A strict-correlation bound on the ground state of three electrons hopping on 9 sites of a square lattice

A finite lattice model has three spin-polarized electrons, at most one per site. The sites are A (0,0), B (1,0), C (2,0), D (1,1), E (2,1), F (1,2), G (2,2), H (1,3), J (2,3):

  A B C
    D E
    F G
    H J

The Coulomb pair energy 100/r is rounded to w = 100, 71, 50, 45, 35, 33, 32, 28 at squared distances r² = 1, 2, 4, 5, 8, 9, 10, 13. A neutralizing background, −(1/3)Σ_j w_ij, gives the rounded site energies v = A −135, B −177, C −160, D −203, E −194, F −194, G −191, H −154, J −153. With n_i counting the particles on site i, the Hamiltonian is Ĥ = T + Σ v_i n_i + W, where W is the total repulsion and T hops with amplitude −t = −15 along the bonds AB, BC, BD, CE, DE, DF, EG, FG, FH, GJ, HJ. E₀ is its lowest eigenvalue.

Bounds are rounded outwards (lower ones down, upper ones up). Gaps come from the printed numbers.

The pair energies are
    B   C   D   E   F   G   H   J
A 100  50  71  45  45  35  32  28
B     100 100  71  50  45  33  32
C          71 100  45  50  32  33
D             100 100  71  50  45
E                  71 100  45  50
F                     100 100  71
G                          71 100
H                             100

Upper bounds. Without hopping, the best configuration (list of occupied sites) is BEH, with repulsion 71 + 33 + 45 = 149 and site energy −525, so E₀ ≤ −376. A trial vector from diagonalizing 84 states gives E₀ ≤ −433.19, with ⟨n⟩ = A 0.19, B 0.68, C 0.10, D 0.14, E 0.64, F 0.26, G 0.28, H 0.50, J 0.20 (rounding makes them total 2.99). Gaps are relative to the 57.19 that hopping gains.

Lower bounds. For any potential u, Ĥ = (T + Σ (v_i + u_i) n_i) + (W − Σ u_i n_i). The first part describes free fermions, and is at least the sum of its lowest filled levels, which are rounded down here. The second is classical, and is at least its minimum over the 84 configurations.
1. Take u = 0. The filled levels sum to −230.76 − 204.92 − 199.09 = −634.77. The classical minimum is 111, at ACJ. So E₀ ≥ −523.77 (gap 158%).
2. Take u = −v, which leaves bare hopping. The filled levels sum to −39.74 − 26.15 − 12.17 = −78.06. The classical minimum is 149 − 525 = −376, at BEH. So E₀ ≥ −454.06 (gap 36%).
3. Take the mean field of the trial occupations, Σ_{j≠i} w_ij ⟨n_j⟩, rounded and shifted: u = (22, 4, 67, 99, 27, 66, 65, 0, 32). The filled levels sum to −185.52 − 175.23 − 166.12 = −526.87. The classical minimum is 149 − 198 = −49, at CDJ. So E₀ ≥ −575.87 (gap 249%).
4. Maximize over u, which is Kohn–Sham theory with the strictly correlated functional, and round: u = (0, 31, 18, 62, 53, 49, 53, 6, 10). The filled levels sum to −182.19 − 169.84 − 154.01 = −506.04. The classical minimum is 161 − 102 = 59, at AEF (tied with BEF, BEH, BEJ, BGH, CDG and CDJ). So E₀ ≥ −447.04 (gap 24%).

Before u is rounded, mixtures of the free ground states and of the classical minima share one density, A 0.20, B 0.58, C 0.22, D 0.22, E 0.49, F 0.28, G 0.31, H 0.48, J 0.22 (uncertified). The determinant of the filled levels is itself a trial state, with energy at most −426.1. The gap of 13.85 has two sources: the trial vector lies 4.60 above step 4's sum of levels and 9.25 above its classical minimum. Eight of the vector's likeliest configurations are
configuration | repulsion W | Σu | W − Σu above its minimum | probability
BEH | 71 + 33 + 45 = 149 | 90 | 0 | 0.200
BEF | 71 + 50 + 71 = 192 | 133 | 0 | 0.116
BGH | 45 + 33 + 71 = 149 | 90 | 0 | 0.104
BEJ | 71 + 32 + 50 = 153 | 94 | 0 | 0.096
AEH | 45 + 32 + 45 = 122 | 59 | 4 | 0.051
BFG | 50 + 45 + 100 = 195 | 133 | 3 | 0.036
AEF | 45 + 45 + 71 = 161 | 102 | 0 | 0.036
AEJ | 45 + 28 + 50 = 123 | 63 | 1 | 0.028

Changing the hopping, with u optimized anew and each gap relative to that hopping's gain:
t | E₀ ≥, with u = 0 | E₀ ≥, best u | E₀ ≤ | gap
2 | −482.3 | −382.10 | −379.14 | 94%
5 | −489.2 | −396.33 | −388.91 | 57%
15 | −523.8 | −447.04 | −433.19 | 24%
20 | −545.0 | −472.80 | −457.58 | 19%
50 | −688.1 | −628.42 | −610.04 | 7.9%
200 | −1456.9 | −1408.49 | −1388.17 | 2.0%